Ground-state energy of a 1:1 mixture of parallel dipoles with Z = 1 and 5 in 2 dimensions

Classical parallel dipoles of the species P and Q, with moments Z = 1 and 5, fill a plane in the proportions 1:1. The pair energy is Z_i Z_j/r³. The dipoles are normal to the plane, and there is one per unit area on average. Bound E₀, the infimum of the energy per formula unit PQ over all periodic arrangements, with any cell.

Bounds are rounded outwards (lower ones down, upper ones up). Gaps and other differences come from the printed bounds.

Write 1/r³ = (2/√π) ∫ √τ exp(−τr²) dτ. Each Gaussian is nonnegative and so is its transform, so it contributes at least the larger of 0 and ½[18π/τ − 26], from the mean density and ΣZ² = 26. They cross at τ = (9/13)π. Integrating gives Onsager's smearing bound, E₀ ≥ (4π/3) × 26 × (9/13)^(3/2) ≥ 62.73.

A crystal with the energy ε per particle at density 1 has ερ^(3/2) at density ρ. Coexisting crystals at equal pressure then have the mean energy ⟨ε^(2/5)⟩^(5/2), so the table gives ε^(2/5). It has the pure crystals and the best compounds tried (overall or for this composition), whose free parameters are tuned within a range.
formula | structure type | if unmixed | change | value, at most
P | triangular | – | – | 1.816362
Q | triangular | – | – | 6.582311
PQ | checkerboard | 4.199337 | −0.036 | 4.162964
PQ | alternating rows (b/a = 1.3) | 4.199337 | −0.023 | 4.176473
PQ | honeycomb | 4.199337 | 0.037 | 4.235848
PQ₂ | double rows (b/a = 3.77) | 4.993661 | −0.025 | 4.969027
P₂Q | double rows (b/a = 2.58) | 3.405012 | −0.042 | 3.363086
P₂Q | centred honeycomb | 3.405012 | −0.034 | 3.371205
P₄Q | squares in squares | 2.769552 | −0.034 | 2.735275
The lowest combination with the right composition is PQ, with E ≤ 70.720. Here PQ is p4mm with a = 1.414, P at (0, 0), Q at (1/2, 1/2).

More generally, replace each pair energy by a smooth h_ij(r) that is no larger. If the matrix of Fourier transforms ĥ_ij(k) is positive semidefinite, the sum of h over all pairs and self-pairs is a sum of squares over k, so keeping k = 0 alone gives E₀ ≥ [Σ n_i n_j ĥ_ij(0)/2 − Σ n_i h_ii(0)]/2, where n = 1, 1. A semidefinite program takes h_ij as a Gaussian-smoothed pair energy plus a polynomial in r² times a Gaussian, and interval arithmetic verifies it. Its dual is the relaxed optimum, a set of neighbour shells (uncertified, and counted only above 0.02 neighbours) that no crystal need have. The table has the nearest shell of each kind of pair. Gaps are relative to the size of the upper bound.
method | P around P | Q around P | Q around Q | lower bound | gap | seconds (per Gaussian width)
Gaussians | – | – | – | 62.73 | 11% | –
degree 3 | 0.64 at 0.81 | 4.33 at 1.05 | 4.05 at 1.38 | 70.275 | 0.63% | 0.8
degree 7 | 0.45 at 0.80 | 4.2 at 1.03 | 3.33 at 1.35 | 70.531 | 0.27% | 1.2
degree 15 | 0.37 at 0.80 | 4.22 at 1.03 | 3.2 at 1.34 | 70.555 | 0.23% | 2.8
degree 25 | 0.37 at 0.80 | 4.21 at 1.03 | 3.2 at 1.34 | 70.555 | 0.23% | 5.3
So 70.555 ≤ E₀ ≤ 70.720. For comparison, PQ has 4 P around P at 1.41, 4 Q around P at 1.00 and 4 Q around Q at 1.41.

Do the species mix? For one species with Z = 1 at density 1, the same method proves an energy ε of at least 4.4463725 per particle. By scaling, a fully separated state, whatever its crystals, has E ≥ 2[Σ n (Z²ε)^(2/5)/2]^(5/2) ≥ 72.273, and the pure crystals above give E ≤ 72.274. The combination above is lower, so mixing saves between 1.553 and 1.719 per formula unit.